Lowest level of an undecomino with repulsive walls

A B · ·
C D · ·
E F G ·
H I J K

In the union of these 11 unit squares, a particle has the energy ∫|∇ψ|² + ∮αψ², so that ∂ψ/∂n + αψ = 0 on the boundary. Here α = 0.5 on every wall. Bound the lowest eigenvalue λ, in the continuum. Also bound s = ∫ψ² over the walls with α = 0.5, for the normalized ground state.

Bounds are rounded outwards (lower ones down, upper ones up). Gaps and the bounds on s come from the printed numbers.

A constant ψ gives λ ≤ (0.5×16)/11 = 8/11. Along a straight run of squares, the energy per unit probability is at least the lowest level of an interval with the same length and end coefficients.

direction | runs | length | α at the ends | level ≥
along x | AB, CD | 2 | 0.5, 0.5 | 0.4267
along x | EFG | 3 | 0.5, 0.5 | 0.2644
along x | HIJK | 4 | 0.5, 0.5 | 0.1850
along y | ACEH, BDFI | 4 | 0.5, 0.5 | 0.1850
along y | GJ | 2 | 0.5, 0.5 | 0.4267
along y | K | 1 | 0.5, 0.5 | 0.9219

No square's two runs are cheaper than H's, so slicing gives λ ≥ 0.37.

From above, try a piecewise bilinear ψ with these corner values:

10 12 10  ·  ·
14 17 14  ·  ·
16 20 16 10  ·
15 19 18 12  6
11 14 14 10  6

Summed over A to K, ∫|∇ψ|² = (160 + 160 + 112 + 112 + 102 + 48 + 240 + 196 + 124 + 208 + 160)/6 = 811/3 and ∫ψ² = (6400 + 6400 + 10156 + 10156 + 11076 + 12012 + 7176 + 7930 + 9568 + 6664 + 2680)/36 = 45109/18. The integral of ψ² is 7115/3 where α = 0.5. So λ ≤ 26211/45109 ≤ 0.5811.

Hersch's method gives each shared edge its own number p, and adds p∫ψ² over that edge to the energy on one side and −p∫ψ² on the other, which changes nothing in total. Each square then separates into intervals with these Robin coefficients at their ends (α at walls), and λ is at least the lowest square's level. The table gives each interval's two coefficients and its ground state, with rounded constants and coordinates measured within the square, and adds up the exact levels, each rounded down.

square | x ends: ground state | y ends: ground state | level ≥
A | (0.5, −0.003): cos(0.651x − 0.66) | (−0.234, 0.5): cos(0.370y + 0.56) | 0.4233 + 0.1367 = 0.5600
B | (0.003, 0.5): cos(0.656x − 0.0046) | (−0.239, 0.5): cos(0.361y + 0.59) | 0.4302 + 0.1300 = 0.5602
C | (0.5, −0.026): cos(0.630x − 0.67) | (−0.049, 0.234): cos(0.404y + 0.12) | 0.3966 + 0.1633 = 0.5599
D | (0.026, 0.5): cos(0.676x − 0.038) | (−0.106, 0.239): cos(0.321y + 0.32) | 0.4564 + 0.1030 = 0.5594
E | (0.5, −0.058): cos(0.599x − 0.70) | (0.158, 0.049): cos(0.448y − 0.34) | 0.3588 + 0.2007 = 0.5595
F | (0.058, 0.309): cos(0.585x − 0.099) | (0.115, 0.106): cos(0.466y − 0.24) | 0.3420 + 0.2169 = 0.5589
G | (−0.309, 0.5): sin(0.185(1−x) + 0.35) | (0.088, 0.5): cos(0.725y − 0.12) | 0.0343 + 0.5252 = 0.5595
H | (0.5, −0.087): cos(0.569x − 0.72) | (0.5, −0.158): cos(0.485y − 0.80) | 0.3239 + 0.2356 = 0.5595
I | (0.087, 0.192): cos(0.520x − 0.17) | (0.5, −0.115): cos(0.538y − 0.75) | 0.2701 + 0.2895 = 0.5596
J | (−0.192, 0.569): cos(0.487x + 0.38) | (0.5, −0.088): cos(0.568y − 0.72) | 0.2374 + 0.3226 = 0.5600
K | (−0.569, 0.5): cosh(0.601(1−x) + 1.2) | (0.5, 0.5): cos(0.960y − 0.48) | −0.3617 + 0.9219 = 0.5602

Hence λ ≥ 0.5589, set by F. Subdividing tightens this. Each row below uses the optimal p on its grid for the lower bound, and Rayleigh–Ritz with piecewise biquadratic functions for the upper one. Graded parts grow as 1:3:5:… from both ends.

parts per side | numbers p | functions | lower | upper | gap/upper | time
1 | 14 | 61 | 0.5596 | 0.5614 | 0.32% | 7 ms
2 equal | 72 | 209 | 0.56052 | 0.56115 | 0.11% | 20 ms
4 graded | 320 | 769 | 0.56088 | 0.56108 | 0.036% | 30 ms
8 graded | 1344 | 2945 | 0.561010 | 0.561060 | 0.0089% | 70 ms
16 graded | 5504 | 11521 | 0.561045 | 0.561058 | 0.0023% | 0.3 s

If α = 0.5 is changed to β, the old ground state shows that the new level is at most 0.561058 + (β − 0.5)s.

β | lower | upper | hence
0.25 | 0.31608 | 0.31609 | s ≤ 0.980
0.45 | 0.51648 | 0.51651 | s ≤ 0.892
0.55 | 0.60366 | 0.60369 | s ≥ 0.852
0.75 | 0.75726 | 0.75731 | s ≥ 0.784

The best biquadratic trial state has s = 0.871, with 32.0% along the left of ACEH, 24.0% along the bottom of HIJK, 15.5% along the right of BD, 10.6% along the top of AB and 17.9% along the other four.